Rydberg blockade on a 17-site patch of the square lattice, at detuning Δ = 0

17 atoms sit on a square grid of spacing 1 (dots are empty):
  1  2  .  .  .
  3  4  5  .  .
  .  6  7  .  .
  .  8  9 10  .
  . 11 12 13 14
  .  . 15 16 17
A radius of 2.1 blockades 54 pairs. No such pair may be doubly excited. In units of half the Rabi frequency, H = −Σ σˣᵢ − Δk on the allowed configurations, where k counts excited atoms and Δ = 0. Bound the lowest energy E₀.

Bounds, including those on Hψ/ψ, ⟨k⟩ and the cliques' levels, are rounded outwards (lower ones down, upper ones up). Widths come from the printed bounds.

Keeping the blockade only inside the cliques {1}, {2…6}, {7,8,9,10,12}, {11,15}, {13,14,16,17} enlarges the space, which can only lower the energy. Each clique is then a superatom whose drive grows as √size, with lowest level −√5 > −2.237, −√4 = −2, −√2 > −1.415 and −√1 = −1, so E₀ ≥ −2×2.237 − 2 − 1.415 − 1 = −8.889.

Off-diagonal elements are ≤ 0, so E₀ ≥ min Hψ/ψ for any ψ > 0 (Barta). The N(k) configurations with k excitations leave at most F(k) atoms free to be excited. Take ψ = 0.54ᵏ. Then Hψ/ψ (last column) is lowest for an excited set that leaves the most free:
k | N | such a set | its free atoms | F | −k/0.54 − 0.54F ≥
0 | 1 | {} | {1…17} | 17 | −9.18
1 | 17 | {1} | {5…17} | 13 | −8.88
2 | 82 | {1,5} | {8,10…17} | 9 | −8.57
3 | 116 | {1,5,8} | {13…17} | 5 | −8.26
4 | 38 | {1,5,8,14} | {15} | 1 | −7.95
5 | 2 | {1,5,8,14,15} | {} | 0 | −9.26
So this ψ gives E₀ ≥ −9.26. From above, ψ = 0.45ᵏ weights the rows by N×0.2025ᵏ ≈ 1, 3.44, 3.36, 0.963, 0.0639, 0.000681. The unrounded weights give ⟨k⟩ ≥ 1.5075, so E₀ ≤ −(2/0.45)⟨k⟩ ≤ −6.70.

Now let ψ be any function of k. Barta gives E₀ ≥ −8.51 if every ratio r(k) = ψ(k+1)/ψ(k) has F(k)r(k) ≤ 8.51 − k/r(k−1). Rounding each down:
  r(0) = 8.51/17 → 0.5005
  r(1) = (8.51 − 1/0.5005)/13 → 0.5009
  r(2) = (8.51 − 2/0.5009)/9 → 0.5019
  r(3) = (8.51 − 3/0.5019)/5 → 0.5065
  r(4) = (8.51 − 4/0.5065)/1 → 0.6126
and finally 8.51 − 5/0.6126 ≈ 0.35 ≥ 0. This is a tridiagonal eigenproblem with squared off-diagonals (k+1)F(k) = 17, 26, 27, 20, 5. Rayleigh's upper bound replaces F(k) by its mean (k+1)N(k+1)/N(k), giving 17, 2²×82/17 ≈ 19.3, 3²×116/82 ≈ 12.7, 4²×38/116 ≈ 5.24, 5²×2/38 ≈ 1.32.

Barta's and Rayleigh's bounds, each optimized separately, with parameters counted after symmetry and widths relative to the 6.898 that driving provably gains:
  ψ(k), from the two tridiagonal eigenvalues (5 parameters): [−8.5076, −6.7324], 26%
  a factor per excited atom (16 parameters): [−8.2278, −6.8586], 20%
  × a function of k (20 parameters): [−7.6874, −6.8725], 12%
  × a factor per free atom (35 parameters, 0.2 s): [−7.0231, −6.8961], 1.8%
  × pair factors at distance 2 in the blockade graph (68 parameters, 0.4 s): [−6.9351, −6.8973], 0.55%
  eigenvector (all 256 configurations): [−6.8981, −6.8980]

Elsewhere ψ(k) gives [−3.53, −3.19] at Δ = −4, [−13.92, −11.20] at Δ = 2 and [−100.26, −100.06] at Δ = 20. For large Δ the ends approach −5Δ − 5/Δ and −5Δ − 1.32/Δ.